Ground-state bootstrap of a chain of quartic oscillators

On the whole of ℝ³, with ħ = 1, H = ½(p_x² + p_y² + p_z²) + V and
  V = (x⁴ + y⁴ + z⁴) + [(x − y)² + (y − z)²] + 0.1x².
Bound the ground energy E₀ on both sides.

Bounds, including derived ones, are rounded outwards (lower ones down, upper ones up). Widths, growth factors and percentages come from the printed numbers, and keep two significant digits.

Expanded, V = x⁴ + y⁴ + z⁴ + 1.1x² − 2xy + 2y² − 2yz + z². The ground state is invariant under (x, y, z) → (−x, −y, −z). The partial derivatives of V are
  V_x = 4x³ + 2.2x − 2y
  V_y = 4y³ − 2x + 4y − 2z
  V_z = 4z³ − 2y + 2z
Stationarity, ⟨[H, O]⟩ = 0, gives
  O = xp_x: ⟨p_x²⟩ = 4⟨x⁴⟩ + 2.2⟨x²⟩ − 2⟨xy⟩
  O = yp_y: ⟨p_y²⟩ = 4⟨y⁴⟩ − 2⟨xy⟩ + 4⟨y²⟩ − 2⟨yz⟩
  O = zp_z: ⟨p_z²⟩ = 4⟨z⁴⟩ − 2⟨yz⟩ + 2⟨z²⟩
  O = xp_y − yp_x: −4⟨x³y⟩ + 4⟨xy³⟩ − 2⟨x²⟩ + 1.8⟨xy⟩ − 2⟨xz⟩ + 2⟨y²⟩ = 0
  O = xp_z − zp_x: −4⟨x³z⟩ + 4⟨xz³⟩ − 2⟨xy⟩ − 0.2⟨xz⟩ + 2⟨yz⟩ = 0
So E₀ = ⟨ε⟩, with ε = 3x⁴ + 3y⁴ + 3z⁴ + 2.2x² − 4xy + 4y² − 4yz + 2z².

Every state has ⟨O†O⟩ ≥ 0, and the ground state also has ⟨O†[H, O]⟩ ≥ 0, as O cannot lower its energy. For O = ∂_x + W, with a polynomial W, these are ⟨P⟩ ≥ 0 and ⟨N⟩ ≥ 0, where
  P = xV_x + W² − W_x, N = ½V_xx − 2WV_x + 0.5|∇W|², and likewise in the other variables.

From below:
  O = ∂_x + 1.8x − 0.5y − 0.1z: P₁ = 4x⁴ + 5.44x² − 3.8xy − 0.36xz + 0.25y² + 0.1yz + 0.01z² − 1.8
  O = ∂_y − 0.5x + 2.1y − 0.5z: P₂ = 4y⁴ + 0.25x² − 4.1xy + 0.5xz + 8.41y² − 4.1yz + 0.25z² − 2.1
  O = ∂_z − 0.1x − 0.5y + 1.7z: P₃ = 4z⁴ + 0.01x² + 0.1xy − 0.34xz + 0.25y² − 3.7yz + 4.89z² − 1.7
  ε − 0.5P₁ − 0.5P₂ − 0.5P₃ = x⁴ + y⁴ + z⁴ − 0.65x² − 0.1xy + 0.1xz − 0.455y² − 0.15yz − 0.575z² + 2.8
This equals 2.5 + vᵀGv, where the positive pivots of G's Gaussian elimination show that it is a sum of squares:
  v = (z², yz, y², xz, xy, x², 1), G = [1, 0, −0.07, 0, 0.07, −0.06, −0.2875; 0, 0.14, 0, −0.07, 0.085, 0.1, −0.075; −0.07, 0, 1, −0.085, 0, −0.06, −0.2275; 0, −0.07, −0.085, 0.12, −0.1, 0, 0.05; 0.07, 0.085, 0, −0.1, 0.12, 0, −0.05; −0.06, 0.1, −0.06, 0, 0, 1, −0.325; −0.2875, −0.075, −0.2275, 0.05, −0.05, −0.325, 0.3], pivots ≈ 1.0, 0.14, 1.0, 0.078, 0.022, 0.87, 0.014
Hence E₀ ≥ 2.5.

From above:
  O = ∂_x + 2.8x + 0.1z: N₄ = −22.4x⁴ − 0.8x³z − 6.32x² + 11.2xy − 0.44xz + 0.4yz + 5.025
  O = ∂_y + 3y: N₅ = −24y⁴ + 12xy − 18y² + 12yz + 6.5
  O = ∂_z + 0.1x + 2.8z: N₆ = −0.8xz³ − 22.4z⁴ + 0.4xy − 0.4xz + 11.2yz − 5.2z² + 4.925
  −ε − 0.19N₄ − 0.18N₅ − 0.19N₆ = 1.256x⁴ + 0.152x³z + 0.152xz³ + 1.32y⁴ + 1.256z⁴ − 0.9992x² − 0.364xy + 0.1596xz − 0.76y² − 0.364yz − 1.012z² − 3.0605
This equals −3.76 + vᵀGv:
  v = (z², yz, y², xz, xy, x², 1), G = [1.256, 0, −0.13, 0.076, 0.17, −0.1, −0.506; 0, 0.26, 0, −0.17, 0.19, 0.17, −0.182; −0.13, 0, 1.32, −0.19, 0, −0.13, −0.38; 0.076, −0.17, −0.19, 0.2, −0.17, 0.076, 0.0798; 0.17, 0.19, 0, −0.17, 0.26, 0, −0.182; −0.1, 0.17, −0.13, 0.076, 0, 1.256, −0.4996; −0.506, −0.182, −0.38, 0.0798, −0.182, −0.4996, 0.6995], pivots ≈ 1.3, 0.26, 1.3, 0.059, 0.049, 0.56, 0.024
Hence E₀ ≤ 3.76.

Give weight 1 to x, y and z and weight 2 to each momentum. Both conditions, for all O up to a total weight, and stationarity, for products of two such O, form a semidefinite program in the moments. Its least and greatest ⟨H⟩ bound E₀, and its duals are checked exactly. The width between the bounds is relative to the zero-point energy, E₀ − min V ≈ 2.93.

constraints | free moments | lower | upper | width | seconds
⟨V⟩ with position moments only | 21 | 0 | none | — | 0.03
weight 2, without ⟨O†[H, O]⟩ ≥ 0 | 18 | 2.54 | none | — | 0.03
weight 2 (13 operators) | 18 | 2.54 | 3.60 | 0.36 | 0.05
weight 3 (32 operators) | 52 | 2.9297 | 2.962 | 0.011 | 0.3
weight 4 (71 operators) | 109 | 2.9318332 | 2.93210 | 9.1×10⁻⁵ | 3
weight 5 (140 operators) | 225 | 2.93184163 | 2.93184189 | 8.9×10⁻⁸ | 42

Trial states give E₀ ≤ 3.018 (Hartree product) and E₀ ≤ 2.93184165 (24 oscillator states a variable). The bootstrap's upper bound passes the first at weight 3.

With constraints left out at weight 4, each bound's distance from the opposite end of the best interval, [2.93184163, 2.93184165], grows by the factor in brackets:

restriction | lower | upper
⟨O†O⟩ only without momenta | 2.79 (×17000) | 2.975 (×170)
⟨O†[H, O]⟩ ≥ 0 only to weight 3, stationarity kept | 2.9297 (×250) | 2.962 (×120)
⟨O†O⟩ only to weight 3 | 2.9302 (×190) | 2.9387 (×27)
no O of weight 4 acts on x | 2.93103 (×96) | 2.943 (×43)
no O of weight 4 acts on y | 2.93132 (×62) | 2.9394 (×29)

The same constraints bound other means. The further columns are uncertified.

mean of | certified at weight 4 | a loose optimum at weight 2, without ⟨O†[H, O]⟩ ≥ 0 | Hartree product state
x² | [0.24131, 0.24151] | 0.31 | 0.23
y² | [0.21960, 0.21972] | 0.28 | 0.20
z² | [0.24594, 0.24617] | 0.32 | 0.23
xy | [0.04560, 0.04572] | 0.085 | 0 within 10⁻⁴
yz | [0.04677, 0.04690] | 0.089 | 0 within 10⁻⁴
xz | [0.01465, 0.01478] | 0.040 | 0 within 10⁻⁴
x⁴ | [0.16229, 0.16243] | 0.095 | 0.15
p_x² | [1.08909, 1.08931] | 0.89 | 1.10

The variance of y is at least 0.219, so the dipole sum rule makes its polarizability at least 4 × 0.219² ≥ 0.191. A Gaussian with variances 0.23, 0.2 and 0.23 gives E₀ ≤ 3.033, above the best upper bound by 3.5% of the zero-point energy. The harmonic approximation min V + ½Σω, with min V ≈ 0 and ω ≈ 0.25, 1.45, 2.46, gives 2.08, which is provably too low.